⁷⁰Br in the p3/2–f5/2–p1/2 shell model with a contact force, spin 1

⁷⁰Br is modelled as seven protons and seven neutrons outside an inert ⁵⁶Ni core, in the finite basis of the orbits 1p3/2, 0f5/2 and 1p1/2 at ε = 0, 0.8 and 1.1 MeV. They interact only through the contact force −C b³ δ(r₁ − r₂), for oscillator orbitals of length b, with C = 40 MeV for pairs of isospin 0 and 50 MeV for isospin 1. Bound E, the lowest of the 7,081 levels with spin I = 1.

After allowing for any numerical error, bounds are rounded outwards (lower ones down, upper ones up). Gaps come from the printed numbers, and each set of other percentages is rounded to sum to 100%, counting any unlisted rest.

Diagonal elements of the interaction V, in MeV:
p3/2–p3/2, J = 0…3: −1.80, −0.86, −0.36, −0.86
p3/2–f5/2, J = 1…4: −0.99, −0.39, −0.20, −0.39 (T = 0) and 0, −0.12, 0, −0.39 (T = 1)
p3/2–p1/2, J = 1, 2: −1.44, −0.86 (T = 0) and 0, −0.72 (T = 1)
f5/2–f5/2, J = 0…5: −1.82, −0.79, −0.42, −0.44, −0.17, −0.69
f5/2–p1/2, J = 2, 3: −0.22, −0.55 (T = 0) and −0.41, 0 (T = 1)
p1/2–p1/2, J = 0, 1: −0.90, −0.72
Between J = 0 pairs in p3/2, f5/2, p1/2, V ≈ [−1.80, −0.84, −1.27; −0.84, −1.82, −0.59; −1.27, −0.59, −0.90].

Average over all determinants of protons (p3/2)⁴ (f5/2)³, neutrons (p3/2)⁴ (f5/2)³. Pair counts times means of the unrounded V, isospin 0 then 1, are 10·(−0.86431) + 18·(−0.60021) for p3/2–p3/2, 12·(−0.41072) + 36·(−0.17114) for p3/2–f5/2 and 5.25·(−0.62538) + 9.75·(−0.36480) for f5/2–f5/2. With Σε = 4.8, this centroid, taken without regard to spin, is −32.58.

H is the sum over 91 pairs of V + (ε₁ + ε₂)/13, whose lowest eigenvalues, with their (J, T), are at least −3.305 (0, 1), −2.223 (1, 0), −1.245 (1, 0), −1.175 (2, 1) and −1.045 (0, 1). So E ≥ 91·(−3.305) ≥ −300.76. By Yang's bound one pair state holds at most 14·12/(2·24) = 7/2 pairs, so filling the multiplets gives E ≥ (21/2)·(−3.305) + (21/2)·(−2.223) + (21/2)·(−1.245) + (105/2)·(−1.175) + 7·(−1.045) ≥ −140.12.

Minimizing ⟨H⟩ over two-body density matrices that obey necessary conditions gives a lower bound. Coupled to good angular momentum, the matrix has 63 entries, with ⟨I²⟩ = 2 (which fixes the spin only on average). D, Q and G require ⟨O†O⟩ ≥ 0 for O = aa, a†a† and a†a, and T1 and T2 require ⟨O†O + OO†⟩ ≥ 0 for a†a†a† and a†a†a, in blocks labelled by the rank and isospin of O. Where a row's optimum clearly violates a block not yet imposed, one is named.
conditions | blocks, largest size | E ≥ | gap | violated eigenvalue | time
D | 10, 5 | −216.49 | 1400% | G(1, 0): −11 | 30 ms
DQ | 20, 5 | −120.78 | 619% | G(1, 0): −4.0 | 40 ms
DG | 22, 8 | −49.61 | 39% | Q(2, 0): −0.17 | 60 ms
DQG | 32, 8 | −48.93 | 33% | T2(5/2, 1/2): −0.13 | 80 ms
+T1 | 45, 22 | −48.29 | 28% | T2(5/2, 1/2): −0.063 | 0.2 s
+T2 | 60, 66 | −47.20 | 19% | – | 0.8 s
From above, diagonalization (67,251 states, 9 s) gives −44.84. So −47.20 ≤ E ≤ −44.84 MeV, with the lower bound from the +T2 row, whose own certificate isn't printed. Gaps to that upper bound are shares of 12.26 MeV, the trial state's gain below the centroid.

In the trial state, the DQG certificate's squares make up its gap of 4.09 MeV (G 92%, Q 5%, D 3%). Of its 12 G blocks, these matter most. Listed, from unrounded values, are the lowest eigenvalue at the DQ optimum, the MeV lost if the block is dropped, its squares' value in the trial state, and the main transitions in its leading square.
block | eigenvalue | loss | value | transitions
(0, 1) | −1.70 | 6.2 | 0.001 | 43% f5/2→f5/2, 37% p3/2→p3/2, 20% p1/2→p1/2
(1, 0) | −4.00 | 4.4 | 0.19 | 68% p3/2→p3/2, 15% f5/2→f5/2, 10% p1/2→p3/2
(1, 1) | −1.79 | 2.3 | 1.59 | 30% p3/2→p3/2, 29% p1/2→p3/2, 22% f5/2→f5/2
(3, 0) | −3.01 | 1.9 | 0.57 | 85% f5/2→f5/2, 9% f5/2→p3/2, 6% f5/2→p1/2
(2, 0) | −3.46 | 1.4 | 0.35 | 58% f5/2→p1/2, 24% f5/2→p3/2, 11% p1/2→f5/2
(4, 0) | −1.64 | 0.44 | 0.43 | 87% f5/2→p3/2, 13% p3/2→f5/2
(3, 1) | −0.75 | 0.22 | 0.49 | 50% f5/2→p1/2, 40% f5/2→f5/2, 5% f5/2→p3/2

The orbits' occupations (uncertified), and the number of pairs in the fullest J = 0 isotriplet:
optimum | p3/2 | f5/2 | p1/2 | pairs
DQ | 4.99 | 7.01 | 2.00 | 30.34
DQG | 7.21 | 3.33 | 3.46 | 3.48
+T1 | 7.27 | 3.29 | 3.44 | 3.72
+T2 | 7.62 | 2.79 | 3.58 | 3.32
diagonalization | 7.88 | 2.23 | 3.88 | 2.99

With ⟨H⟩ ≤ −44.84 added, the last rung proves that the lowest state has, on average, 6.05 to 8.00 nucleons in p3/2, 1.99 to 5.08 in f5/2 and 1.98 to 4.00 in p1/2. So f5/2 holds at least 0.92 fewer than the 6 of simple filling.